Temple and Schur bounds for Ni₅ as a 5-site fragment of the honeycomb lattice

All 5 sites are Ni²⁺ (s = 1). H = Σ J Sᵢ·Sⱼ over 4 bonds (model values, cm⁻¹):
J = 4 on 3–4, 3–5
J = −4 on 2–4
J = 3 on 1–3
Bound E(S), the lowest energy of total spin S, and find the ground state's spin.

Bounds are rounded outwards (lower ones down, upper ones up), and the squared elements w and the terms of Schur's sum are rounded up. Errors and differences come from the printed numbers.

With S(…) summing spins, H is H₀ = 4 S(1,4,5)·S₃ plus V = −S₁·S₃ − 4 S₂·S₄. If S(1,5), S(1,4,5) and S(1,3,4,5) have spins a, b and c, H₀ has Kambe's levels ε = −2 b(b+1) + 2 c(c+1) − 4. Piece by piece,
  −S₁·S₃ ≥ −1×1 = −1
  −4 S₂·S₄ ≥ −4×1×1 = −4
So V ≥ −1 − 4 = −5.

By Weyl, a sector's nth level is at least its nth ε − 5; ρ is this bound for n = 2. Its first Kambe state has ⟨H⟩ = η ≥ E, where each bond of V adds J × projection factors × the dot product of the groups it joins. V's squared elements w to other states follow from 6j symbols, and only nonzero ones are listed. Temple gives E ≥ η − Σw/(ρ − η) if η < ρ. The Schur complement gives E ≥ L if L < ρ and Σ w/(ε − 5 − L) ≤ η − L.

S = 3, 10 multiplets: (a, b, c) = (2, 3, 2) at ε = −16, (1, 2, 2) at −4, (2, 2, 2) at −4, (2, 3, 3) at −4, …
  η = −16 − 1×(1/3)×(−4) − 4×(4/9)×2 = −164/9, between −18.2223 and −18.2222, and ρ = −9.
  To (1, 2, 2) at −4: w < 0.4667
  To (2, 2, 2) at −4: w = (−3×1 + 2×4)²×7/405 < 0.4321
  To (2, 3, 3) at −4: w = 4²×80/567 < 2.258
  To (2, 2, 3) at 8: w = 4²×8/2835 < 0.04515
  Temple: E ≥ −18.2223 − 3.20195/9.2222 ≥ −18.570.
  Schur: L = −18.555 works, as 0.4667/9.555 + 0.4321/9.555 + 2.258/9.555 + 0.04515/21.555 ≤ 0.0489 + 0.0453 + 0.2364 + 0.0021 = 0.3327 ≤ 0.3327.

S = 2, 15 multiplets: (a, b, c) = (2, 3, 2) at ε = −16, (1, 2, 1) at −12, (2, 2, 1) at −12, (0, 1, 1) at −4, …
  η = −16 − 1×(1/3)×(−4) − 4×(4/9)×(−1) = −116/9, between −12.8889 and −12.8888, and ρ = −17.
  To (2, 2, 1) at −12: w = 4²×21/25 = 13.44
  To (1, 2, 2) at −4: w < 0.4667
  To (2, 2, 2) at −4: w = (−3×1 − 4)²×7/405 < 0.847
  To (2, 3, 3) at −4: w = 4²×8/81 < 1.581
  To (2, 2, 3) at 8: w = 4²×4/2025 < 0.03161
  Temple fails, as η ≥ ρ.
  Schur: L = −19.223 works, as 13.44/2.223 + 0.4667/10.223 + 0.847/10.223 + 1.581/10.223 + 0.03161/22.223 ≤ 6.0459 + 0.0457 + 0.0829 + 0.1547 + 0.0015 = 6.3307 ≤ 6.3341.

S = 1, 15 multiplets: (a, b, c) = (2, 3, 2) at ε = −16, (1, 2, 1) at −12, (2, 2, 1) at −12, (0, 1, 0) at −8, …
  η = −16 − 1×(1/3)×(−4) − 4×(4/9)×(−3) = −28/3, between −9.3334 and −9.3333, and ρ = −17.
  To (2, 2, 1) at −12: w = 4²×7/15 < 7.467
  To (1, 2, 2) at −4: w < 0.4667
  To (2, 2, 2) at −4: w = (−1 − 4)²×7/45 < 3.889
  Temple fails, as η ≥ ρ.
  Schur: L = −17.922 works, as 7.467/0.922 + 0.4667/8.922 + 3.889/8.922 ≤ 8.0987 + 0.0524 + 0.4359 = 8.587 ≤ 8.5886.

S = 0, 6 multiplets: (a, b, c) = (1, 2, 1) at ε = −12, (2, 2, 1) at −12, (0, 1, 1) at −4, (1, 1, 1) at −4, …
  η = −12 − 1×(1/4)×(−3) − 4×(3/4)×(−2) = −5.25. The lowest ε is degenerate, so Weyl's E ≥ −17 stands.

Diagonalization certifies −18.415142 ≤ E(3) ≤ −18.415141. Errors from that upper end, relative to η − E ≈ −18.2222 + 18.415141 = 0.192941, with Schur and Ritz keeping the lowest Kambe states exactly:
  Weyl: ≥ −21 (1340%)
  Temple: ≥ −18.570 (80%)
  1 state: ≥ −18.555 (72%), ≤ −18.2222 (100%)
  4 states: ≥ −18.41605 (0.47%), ≤ −18.4124 (1.4%)
  7 states: ≥ −18.41587 (0.38%), ≤ −18.4128 (1.2%)
  9 states: ≥ −18.415210 (0.036%), ≤ −18.41495 (0.099%)
Second-order perturbation theory, −18.2222 − 0.4667/12 − 0.4321/12 − 2.258/12 − 0.04515/24 ≈ −18.487, is too low by 37% of η − E.

For other spins Weyl gives E(4) ≥ −9 from (2, 3, 3), E(5) ≥ 7 from (2, 3, 4). That leaves S = 2 and 3 open. With every sector diagonalized, E(3) ≤ −18.415141 and any other spin has E ≥ −16.3603, so 3 is lowest, by at least 2.054841 cm⁻¹.